Heat-bath dynamics of an Ising chain with second-neighbour coupling

Each site of an infinite chain has a spin + or −. A configuration's weight has a factor 1/3 for each pair of equal neighbours, 2 for each equal pair at distance 2 and 4 for each + spin. At rate 1 each site is redrawn given all the others. Bound the generator's gap Δ in equilibrium.

All bounds are rounded outwards (lower ones down, upper ones up), and net rates are rounded down. The percentage width comes from the printed bounds, as does the factor after “at least”, which is rounded down.

Minus the generator is H = Σhᵢ, with projectors hᵢ = 1 − (conditional average over site i). In each context, with a dot for that site, the odds of +:− are
16:9 in ++·++
4:9 in ++·+− −+·++
16:1 in ++·−+ +−·++
4:1 in ++·−− +−·+− −+·−+ −−·++
144:1 in +−·−+
36:1 in +−·−− −−·−+
1:9 in −+·+−
1:1 in −+·−− −−·+−
9:1 in −−·−−

Path coupling gives Δ ≥ κ if a one-site difference between two copies always heals faster, by κ, than it spreads. It spreads to a neighbour at the difference of that neighbour's two flip rates. The worst contexts, one for each net rate:
context | healing rate | spreading rates at offsets −2,−1,1,2 | net
−+++·++−− | 1 | 27/130, 128/425, 32/65, 3/10 | −128/425
++++·−+−+ | 1 | 108/325, 32/65, 32/65, 108/5365 | −0.338
++++·−+−− | 1 | 108/325, 32/65, 32/65, 27/370 | −0.390
++++·++−− | 1 | 108/325, 128/425, 32/65, 3/10 | −0.426
−++−·−++− | 1 | 3/10, 32/65, 32/65, 3/10 | −38/65
So it fails.

H² is H plus anticommutators, and only nearby ones can be negative. They obey {hᵢ,hⱼ} ≥ −c(hᵢ + hⱼ), with c the largest canonical correlation below 1 between the two sites, given the rest. The leading cases at each distance, one for each nonzero value:
context | joint weights | c²
++··++ | [[256,144], [144,9]] | 18432²/(400·153·400·153) = 16384/180625
++··+− | [[64,144], [36,9]] | 4608²/(208·45·100·153) = 4096/27625
++··−− | [[16,4], [36,1]] | 128²/(20·37·52·5) = 1024/12025
+−··−+ | [[144,36], [36,1]] | 1152²/(180·37·180·37) = 1024/34225
+−··−− | [[36,36], [9,1]] | 288²/(72·10·45·37) = 64/925
−+··+− | [[16,36], [36,9]] | 1152²/(52·45·52·45) = 1024/4225
−−··−− | [[9,9], [9,1]] | 72²/(18·10·18·10) = 4/25
++·+·++ | [[64,36], [36,81]] | 3888²/(100·117·100·117) = 11664/105625
++·+·+− | [[16,36], [9,81]] | 972²/(52·90·25·117) = 1458/21125
++·+·−+ | [[64,4], [36,9]] | 432²/(68·45·100·13) = 1296/27625
++·+·−− | [[16,4], [9,9]] | 108²/(20·18·25·13) = 162/1625
−+·+·+− | [[4,9], [9,81]] | 243²/(13·90·13·90) = 729/16900
−+·+·−− | [[4,1], [9,9]] | 27²/(5·18·13·10) = 81/1300
−+·−·+− | [[4,1], [1,1]] | 3²/(5·2·5·2) = 9/100
So c ≤ 32/65 and 108/325 at distances 1 and 2: H² ≥ (1 − 2Σc)H has coefficient −0.649 and fails.

The transfer matrix on ++, +−, −+, −− is [[8,3,0,0], [0,0,24,1], [4,6,0,0], [0,0,12,2]]/3. From 9x⁴ − 30x³ − 128x² + 360x − 144 = 0 its top eigenvalue is 4.703, with left vector (1, 0.8621, 1.527, 0.07120) and right (1, 2.036, 1.149, 1.139). Unrounded, these give P(+++) = 0.123495, P(++−) = 0.094293, P(+−+) = 0.367114, P(+−−) = 0.015160, P(−++) = 0.094293, P(−+−) = 0.287981, P(−−+) = 0.015160, P(−−−) = 0.002504.

Upper bounds. A test function Σₓe^(ikx)uₓ gives Δ ≤ f/S, its Dirichlet form over its variance, per site. Below, [w] is 1 where the string w occurs and 0 elsewhere. For u = spin at k = π, f sums probability × rate × |change|² over one direction of each move that contributes: ++(−→+)++ 0.0223 × 16/25 × 4; ++(−→+)+− 0.0682 × 4/13 × 4; ++(−→+)−+ 0.00321 × 16/17 × 4; ++(−→+)−− 0.000530 × 4/5 × 4; −+(−→+)++ 0.0682 × 4/13 × 4; −+(−→+)+− 0.208 × 1/10 × 4; −+(−→+)−+ 0.00980 × 4/5 × 4; −+(−→+)−− 0.00162 × 1/2 × 4; +−(−→+)++ 0.00321 × 16/17 × 4; +−(−→+)+− 0.00980 × 4/5 × 4; +−(−→+)−+ 0.00184 × 144/145 × 4; +−(−→+)−− 0.000305 × 36/37 × 4; −−(−→+)++ 0.000530 × 4/5 × 4; −−(−→+)+− 0.00162 × 1/2 × 4; −−(−→+)−+ 0.000305 × 36/37 × 4; −−(−→+)−− 0.0000503 × 9/10 × 4. S is the Fourier sum of the covariances at all distances, and both come from unrounded values. The best few distinct bounds from each length of string, with k the best multiple of π/2 or π/3 for each u:
u | mean | covariance at distance 0, 1, … | k | S | f | Δ ≤
spin | 0.200 | 0.960, −0.569, 0.522 | π | 6.86 | 0.415 | 0.0605
[++] | 0.218 | 0.170, 0.0761, 0.0226 | 0 | 0.4075 | 0.3326 | 0.817
[+−] | 0.382 | 0.236, −0.146, 0.130 | π | 1.7274 | 0.12796 | 0.0741
[+−+] | 0.367 | 0.232, −0.135, 0.131 | π | 1.7002 | 0.10675 | 0.0628
[−+−] | 0.288 | 0.205, −0.0829, 0.125 | π | 1.40 | 0.145 | 0.104
[+−+−] | 0.277 | 0.200, −0.0765, 0.124, −0.0765 | π | 1.38 | 0.156 | 0.114
Optimizing u on 3, 4, 5, 7, 9 sites (4, 8, 16, 64, 256 parameters, 0.4 s) gives Δ ≤ 0.0589, 0.0588, 0.0582, 0.0581, 0.0580 at k = π.

Lower bounds. Let εₘ be the least nonzero level of m consecutive terms with the worst fixed boundary. Terms more than 2 apart commute, so their products are ≥ 0, and ‖h‖ ≤ 1. Squaring the block and adding its translates, as Knabe did, then gives Δ ≥ (mεₘ − 2²)/(m − 2), which no length below makes positive. A semidefinite program also finds a γ for which H² − γH splits into positive m-term pieces and positive distant products, so Δ ≥ γ.
m | largest matrix | εₘ ≥ | that boundary | unknowns in the program | γ | seconds
3 | 8 | 0.3589 | −+…−− | 96 | fails (≈ −0.041) | 0.02
4 | 16 | 0.2565 | −−…−− | 448 | 0.0303 | 0.1
5 | 32 | 0.2226 | −+…−− | 1920 | 0.0304 | 2
6 | 64 | 0.1766 | −−…−− | 7936 | 0.0501 | 75
7 | 128 | 0.1587 | ++…−− | – | not run | 0.1
8 | 256 | 0.1387 | −−…−− | – | not run | 0.5

So 0.0501 ≤ Δ ≤ 0.0580, a width of 14% of the upper bound. The level ε₈ exceeds Δ by a factor of at least 2.3.